9 particles with the inverse-cube repulsion 1/r³ in a periodic 2D cell

9 identical classical particles lie in a periodic cell of area 9, which is a 60° rhombus. They and their images interact by v(r) = 1/r³. Enclose e₀, the least value of the energy per particle e.

Bounds, including the one on the difference from the infinite crystal, are rounded outwards (lower ones down, upper ones up). Gaps come from the printed bounds.

The edges are 3.224, 3.224, and the wave exp(2πik·x) with indices (n₁ n₂) has k² = q/7.794, where q = n₁² + n₂² − n₁n₂. Take Ewald's split v = s + w with s = ∫ exp(−τr²) τ^(1/2) dτ/Γ(3/2) over τ > π, and let a hat denote the Fourier transform. Then e = b + ½ Σ s(r) + ½ Σ m ŵ(k). The first sum is over a particle's partners and images, averaged over particles, and the second over k ≠ 0, with m = |Σ exp(2πik·x)|²/81. The constant is b = [ŵ(0) − w(0)]/2 = 4.188790205. Both sums are nonnegative, so e₀ ≥ 4.188.

A Bravais lattice fits if its reciprocal basis has integer indices with determinant ±9. The best found are:
basis | q | first three r (partners) | ½ Σ s | ½ Σ m ŵ | e, at most
(3 0) (0 3) | 9, 9 | 1.075 (6), 1.861 (6), 2.149 (6) | 0.1552407924 | 0.1023415530 | 4.44637256
(1 3) (3 0) | 7, 9 | 0.948 (2), 1.075 (2), 1.291 (2) | 0.2122 | 0.1318 | 4.5328
(1 2) (5 1) | 3, 21 | 0.62 (2), 1.241 (2), 1.641 (4) | 2.065 | 0.822 | 7.08
(1 0) (5 9) | 1, 61 | 0.358 (2), 0.716 (2), 1.075 (2) | 19.5 | 3.7 | 27.4
None of 304 numerical descents beats the first.

Following Delsarte and Yudin, move a function g(x) = Σ g_k cos(2πk·x)/9 from the first sum to the second. Both stay nonnegative if g lies below s summed over images and g_k ≥ −ŵ(k), and the bound rises by [g₀ − g(0)]/2. Linear programs find g, and Taylor bounds on boxes prove the inequality. Gaps are relative to the 0.258 between b and the upper bound. Unused waves have g_k = 0, so their ½ Σ m ŵ is dropped, which is listed for the best trial on the same scale. The relaxed (dual) optimum can give an unused wave an impossible m ≤ −0.002, and the first with k² < 5.5 is named.
q up to | waves | lower bound | gap | dropped | violated | seconds
1 | 6 | 4.258 | 73% | 40% | m(2 1) = −0.31 | 0.1
4 | 18 | 4.343 | 40% | 40% | – | 0.06
7 | 30 | 4.343 | 40% | 40% | – | 0.06
16 | 60 | 4.4463427 | 0.012% | under 0.1% | – | 0.2 (second of two passes)
25 | 90 | 4.4463429 | 0.011% | under 0.1% | – | 0.07
39 | 150 | 4.44637223 | 0.00013% | under 0.1% | – | 0.04 (second of two passes)
So 4.44637223 ≤ e₀ ≤ 4.44637256. The smallest gaps also reflect the solver's tolerance, which tightens from row to row.

Some waves of the best certificate, with m averaged over those related by symmetry (uncertified; 0 means zero within the solvers' tolerance):
indices | number | q | k | ŵ | ŵ + g_k | m, relaxed | m, trial
(1 1) | 6 | 1 | 0.358 | 3.18 | 3.47 | 0 | 0
(2 1) | 6 | 3 | 0.620 | 0.813 | 0.759 | 0 | 0
(2 2) | 6 | 4 | 0.716 | 0.455 | 0.323 | 0 | 0
(3 2) | 12 | 7 | 0.948 | 0.0922 | 0.00016 | 0 | 0
(3 3) | 6 | 9 | 1.075 | 0.0341 | 0 | 1 | 1
(4 2) | 6 | 12 | 1.241 | 0.00811 | 0.00035 | 0 | 0
(4 3) | 12 | 13 | 1.291 | 0.00508 | 0.00039 | 0 | 0
(4 4) | 6 | 16 | 1.433 | 0.00128 | 0.0010 | 0 | 0
(5 3) | 12 | 19 | 1.561 | 0.000329 | 0.0020 | 0 | 0

The infinite triangular crystal has e = 4.4463725502. The trial matches that, and nothing in this cell is more than 3.3×10⁻⁷ lower.